A copper complex with 18 nuclei, in a field

An electron spin 1/2 has H = 500 Sᶻ + Σ A S·I (model values, MHz) with 1 × ⁶³Cu (I = 3/2, A = 40), 8 × ³⁵Cl (I = 3/2, A = 30), 1 × ¹⁴N (I = 1, A = 4) and 8 × ¹H (I = 1/2, A = −15). Bound the lowest energy E at M = Sᶻ + Σ Iᶻ = −13, 0 and 9.

Bounds are rounded outwards (lower ones down, upper ones up), and the pieces' minima and the coefficients in Hψ/ψ are rounded down. Gains and percentages come from the printed bounds.

A star of bonds has no sign problem, so by Perron–Frobenius each group's total spin K is maximal in the lowest state, K = (3/2, 12, 1, 4). Give each a piece A S·K + βSᶻ − μm, with m = Sᶻ + Kᶻ. These sum to H − μM if Σβ = 500 + 3μ, and then E ≥ μM + the sum of their minima. Their lower Breit–Rabi levels are −A/4 − μm − ½√(A²(K+½)² + 2Aβm + β²), or AK/2 ± β/2 − μm in the stretched states m = ±(K+½). With μ = 0, β = (237, 243, 20, 0) gives E ≥ −152.767 − 310.545 − 12.358 − 30.000 = −505.67 at every M.

Barta's bound is E ≥ min Hψ/ψ for any ψ > 0, with the off-diagonal elements made negative. View a group as 2K qubits with n up, and take ψ = Π zⁿ. To the diagonal energy, flip-flops add −Σ|A|z(2K − n)/2 with the electron up, and −Σ|A|n/(2z) with it down.

M = −13. The basis state Sᶻ = −1/2, Kᶻ = (3/2, −9, −1, −4) gives E ≤ −(500 + 40×3/2 − 30×9 − 4×1 + 15×4)/2 = −173. With μ = −17 the minima are:
  A = 40, β = 84, at m = −1: −10 − 17 − ½√(80² − 6720 + 84²) ≥ −68.037
  A = 30, β = 436, at m = −13/2: −7.5 − 110.5 − ½√(375² − 170040 + 436²) ≥ −318.426
  A = 4, β = −12, at m = −3/2 (stretched): 2 + 6 − 25.5 ≥ −17.500
  A = −15, β = −59, at m = −7/2: 3.75 − 59.5 − ½√(67.5² − 6195 + 59²) ≥ −77.211
So E ≥ −68.037 − 318.426 − 17.500 − 77.211 + 221 = −260.174. With z = (1.2, 0.68, 0.057, 0.17), Hψ/ψ is at least:
  electron up, Σn = 5: −259.228 + 44n₁ + 25.2n₂ + 2.114n₃ − 6.225n₄, least at (0, 0, 0, 5): −290.353
  electron down, Σn = 6: −68 − 36.667n₁ − 37.059n₂ − 37.088n₃ − 36.618n₄, least at (0, 4, 2, 0): −290.412
So E ≥ −290.412 by Barta. Diagonalizing 96 states certifies [−247.435, −247.434], with ⟨Kᶻ⟩ ≈ (−0.46, −7.33, −1.00, −3.89).

M = 0. The basis state Sᶻ = −1/2, Kᶻ = (3/2, 4, −1, −4) gives E ≤ −(500 + 40×3/2 + 30×4 − 4×1 + 15×4)/2 = −368. With μ = −10 the minima are:
  A = 40, β = 74, at m = 1: −10 + 10 − ½√(80² + 5920 + 74²) ≥ −66.701
  A = 30, β = 445, at m = 9/2: −7.5 + 45 − ½√(375² + 120150 + 445²) ≥ −301.174
  A = 4, β = −5, at m = −3/2 (stretched): 2 + 2.5 − 15 ≥ −10.500
  A = −15, β = −44, at m = −9/2 (stretched): −30 + 22 − 45 ≥ −53.000
So E ≥ −66.701 − 301.174 − 10.500 − 53.000 = −431.375. With z = (2.1, 2.1, 1, 1), Hψ/ψ is at least:
  electron up, Σn = 18: −878 + 62n₁ + 46.5n₂ + 4n₃, least at (0, 8, 2, 8): −498
  electron down, Σn = 19: −68 − 29.524n₁ − 22.143n₂ − 4n₃, least at (3, 16, 0, 0): −510.86
So E ≥ −510.86 by Barta. Diagonalizing 216 states certifies [−419.976, −419.975], with ⟨Kᶻ⟩ ≈ (0.91, 4.41, −0.99, −3.90).

M = 9. The basis state Sᶻ = −1/2, Kᶻ = (3/2, 12, 0, −4) gives E ≤ −(500 + 40×3/2 + 30×12 + 15×4)/2 = −490. With μ = −2 the minima are:
  A = 40, β = 237.8, at m = 1: −10 + 2 − ½√(80² + 19024 + 237.8²) ≥ −151.155
  A = 30, β = 246, at m = 23/2: −7.5 + 23 − ½√(375² + 169740 + 246²) ≥ −289.000
  A = 4, β = 24.8, at m = −1/2: −1 − 1 − ½√(6² − 99.2 + 24.8²) ≥ −13.746
  A = −15, β = −14.6, at m = −9/2 (stretched): −30 + 7.3 − 9 ≥ −31.700
So E ≥ −151.155 − 289.000 − 13.746 − 31.700 − 18 = −503.601. With z = (4, 5.67, 49, 1), Hψ/ψ is at least:
  electron up, Σn = 27: −2469.2 + 100n₁ + 100.05n₂ + 100n₃, least at (3, 14, 2, 8): −568.5
  electron down, Σn = 28: −68 − 25n₁ − 17.646n₂ − 2.041n₃, least at (3, 24, 1, 0): −568.545
So E ≥ −568.545 by Barta. Diagonalizing 187 states certifies [−497.0102, −497.0101], with ⟨Kᶻ⟩ ≈ (1.50, 11.98, 0.001, −3.99).

Each bound's distance from the upper end of E's enclosure, relative to that end's gain below the basis state. The last two bounds optimize a log ψ that is quadratic in the n's:
M | gain | pieces | Barta | quadratic, lower | quadratic, upper
−13 | 74.434 | 17% | 58% | −247.521 (0.12%) | −247.434 (<0.01%)
0 | 51.975 | 22% | 175% | −420.36 (0.74%) | −419.974 (<0.01%)
9 | 7.0101 | 94% | 1020% | −501.08 (58%) | −497.0094 (<0.01%)